A one-dimensional cluster A₄B₂ with contact forces

The real line holds four bosons A of mass 2 and two bosons B of mass 9. H = Σpᵢ²/2mᵢ + Σgᵢⱼδ(xᵢ − xⱼ) over 15 pairs (ħ = 1), where g(AA) = −3, g(AB) = −1 and g(BB) = −2. Is A₄B₂ stable, and where is the bottom E of its spectrum?

Decimal bounds, including those on the margin of stability, are rounded outwards (lower ones down, upper ones up). Percentages come from the printed bounds.

A pair of reduced mass μ has the cusp exp(−κ|x|), with κ = −μg: κ(AA) = 3 × 1 = 3, κ(AB) = 1 × 18/11 = 18/11 and κ(BB) = 2 × 9/2 = 9. So A₂ is bound at −½ × 3 × 3 = −9/2, AB is bound at −½ × 18/11 × 1 = −9/11 and B₂ is bound at −½ × 9 × 2 = −9.

Hall–Post: the internal kinetic energy is the sum of the pairs' relative ones with weights (mᵢ + mⱼ)/26, and each weight divides that pair's energy. That gives E ≥ −6 × (9/2)/(2/13) − 8 × (9/11)/(11/26) − 9/(9/13) = −49361/242 ≥ −203.9711.

Barta: E is at least the least Hψ/ψ of any positive ψ. The product ψ of the 15 cusps cancels every δ, and decays in each gap at the rate a = Σκ of the pairs spanning it. With vᵢ = −∂ᵢ ln ψ/mᵢ, the nine orderings up to reflection have
ordering | a | v | Hψ/ψ = −Σ½mv² | probability
AAAABB | 135/11, 204/11, 207/11, 144/11, 171/11 | −135/22, −69/22, −3/22, 63/22, −3/11, 19/11 | −8406/121 | 0.2565
AAABAB | 135/11, 204/11, 207/11, 270/11, 171/11 | −135/22, −69/22, −3/22, −7/11, 9/2, 19/11 | −10044/121 | 0.1368
AAABBA | 135/11, 204/11, 207/11, 270/11, 135/11 | −135/22, −69/22, −3/22, −7/11, 15/11, 135/22 | −11538/121 | 0.1733
AABAAB | 135/11, 204/11, 303/11, 270/11, 171/11 | −135/22, −69/22, −1, 3/2, 9/2, 19/11 | −10638/121 | 0.0935
AABABA | 135/11, 204/11, 303/11, 270/11, 135/11 | −135/22, −69/22, −1, 3/2, 15/11, 135/22 | −12132/121 | 0.1184
AABBAA | 135/11, 204/11, 303/11, 204/11, 135/11 | −135/22, −69/22, −1, 1, 69/22, 135/22 | −12582/121 | 0.0783
ABAAAB | 135/11, 270/11, 303/11, 270/11, 171/11 | −135/22, −15/11, −3/2, 3/2, 9/2, 19/11 | −10188/121 | 0.0706
ABAABA | 135/11, 270/11, 303/11, 270/11, 135/11 | −135/22, −15/11, −3/2, 3/2, 15/11, 135/22 | −1062/11 | 0.0447
BAAAAB | 171/11, 270/11, 303/11, 270/11, 171/11 | −19/11, −9/2, −3/2, 3/2, 9/2, 19/11 | −8694/121 | 0.0279
The least value, in AABBAA, proves E ≥ −12582/121 ≥ −103.9835. The probabilities go as 1/Πa, halved for AABBAA, ABAABA and BAAAAB with no separate mirror image, and averaging with their unrounded values gives E ≤ −86.1988.

The v need not be a gradient. Squaring ∂ᵢ + mᵢvᵢ proves E ≥ −max Σ½mv² whenever the separation speeds of two neighbours, before and after their exchange, add up to at least −2g: 6 for AA, 2 for AB and 4 for BB. The optimum rounds to this, with v reversed and negated in mirror images.
ordering | v | Σ½mv²
AAAABB | −6.93, −3.93, −0.93, 2.07, 0.08, 2.08 | 88.1172
AAABAB | −6.57, −3.57, −0.57, −0.42, 3.57, 2.02 | 88.1352
AAABBA | −6.3, −3.3, −0.3, −0.46, 1.54, 5.09 | 88.2025
AABAAB | −6.23, −3.23, −0.99, 0.86, 3.86, 2.04 | 88.02265
AABABA | −5.94, −2.94, −0.97, 1.19, 1.5, 5.32 | 88.00475
AABBAA | −5.69, −2.69, −1, 1, 2.69, 5.69 | 88.2244
ABAAAB | −5.89, −1.58, −1.82, 1.18, 4.18, 2.11 | 88.13755
ABAABA | −5.6, −1.53, −1.5, 1.5, 1.53, 5.6 | 88.2881
BAAAAB | −2.19, −4.5, −1.5, 1.5, 4.5, 2.19 | 88.1649
In AAABBA, for instance, AA has 2 × 3 = 6, AB has −0.16 + 2.16 = 2 with AABABA, BB has 2 × 2 = 4 and BA has 3.55 − 1.55 = 2 with AAABAB. Hence E ≥ −88.2881.

For an upper bound, let the rate in a gap depend freely on the two groups that it separates: a = 12 for A–A₃B₂, 17.6 for B–A₄B, 18.8 for A₂–A₂B₂, 25.3 for AB–A₃B, 16.6 for B₂–A₄, 20.3 for A₃–AB₂ and 27.9 for A₂B–A₂B.
ordering | probability | v | Σ½mv² | contacts Σga
AAAABB | 0.1999 | −6, −3.4, −0.75, 1.85, −1/9, 88/45 | 68.81 | −36 − 56.4 − 60.9 − 16.6 − 35.2 = −205.1
AAABAB | 0.1311 | −6, −3.4, −0.75, −5/9, 3.85, 88/45 | 81.54 | −36 − 56.4 − 20.3 − 25.3 − 17.6 = −155.6
AAABBA | 0.1923 | −6, −3.4, −0.75, −5/9, 133/90, 6 | 95.34 | −36 − 56.4 − 20.3 − 50.6 − 12 = −175.3
AABAAB | 0.0954 | −6, −3.4, −91/90, 1.3, 3.85, 88/45 | 85.88 | −36 − 18.8 − 27.9 − 75.9 − 17.6 = −176.2
AABABA | 0.1400 | −6, −3.4, −91/90, 1.3, 133/90, 6 | 99.68 | −36 − 18.8 − 27.9 − 25.3 − 12 = −120
AABBAA | 0.0942 | −6, −3.4, −91/90, 91/90, 3.4, 6 | 104.3 | −36 − 18.8 − 55.8 − 18.8 − 36 = −165.4
ABAAAB | 0.0709 | −6, −133/90, −1.3, 1.3, 3.85, 88/45 | 81.24 | −12 − 25.3 − 83.7 − 75.9 − 17.6 = −214.5
ABAABA | 0.0520 | −6, −133/90, −1.3, 1.3, 133/90, 6 | 95.03 | −12 − 25.3 − 83.7 − 25.3 − 12 = −158.3
BAAAAB | 0.0242 | −88/45, −3.85, −1.3, 1.3, 3.85, 88/45 | 67.44 | −17.6 − 75.9 − 83.7 − 75.9 − 17.6 = −270.7
The unrounded entries give E ≤ −87.2011, and sums of 3, 8 and 24 such functions, which lack in–out correlation between identical particles, give −87.2493, −87.3805 and −87.4430 (0.79 s).

Against E ≤ −87.4430, relative gaps are 133% for Hall–Post, 19% for Barta and 0.79% for the unrounded v, whose bound is −88.1352 (20 ms). Uncertified, the optimum's multipliers (and the trial state) give probability 0.214 (0.197) to AAABBA, 0.156 (0.188) to AAAABB and 0.160 (0.144) to AABABA, the trial state's three likeliest orderings, while ⟨δ⟩ is 5.88 (5.83) for AA, 6.05 (6.00) for AB and 11.00 (11.00) for BB.

The same bound on the fragments gives thresholds of at least −58.1105 for B + A₄B, −54 for B₂ + A₄, at least −47.2329 for A + A₃B₂, at least −30.0558 for A₃ + AB₂, at least −27.8439 for A₂ + A₂B₂, at least −26.1585 for AB + A₃B and at least −15.4970 for A₂B + A₂B. So A₄B₂ is stable, by at least 29.3325, or about 34% of |E|.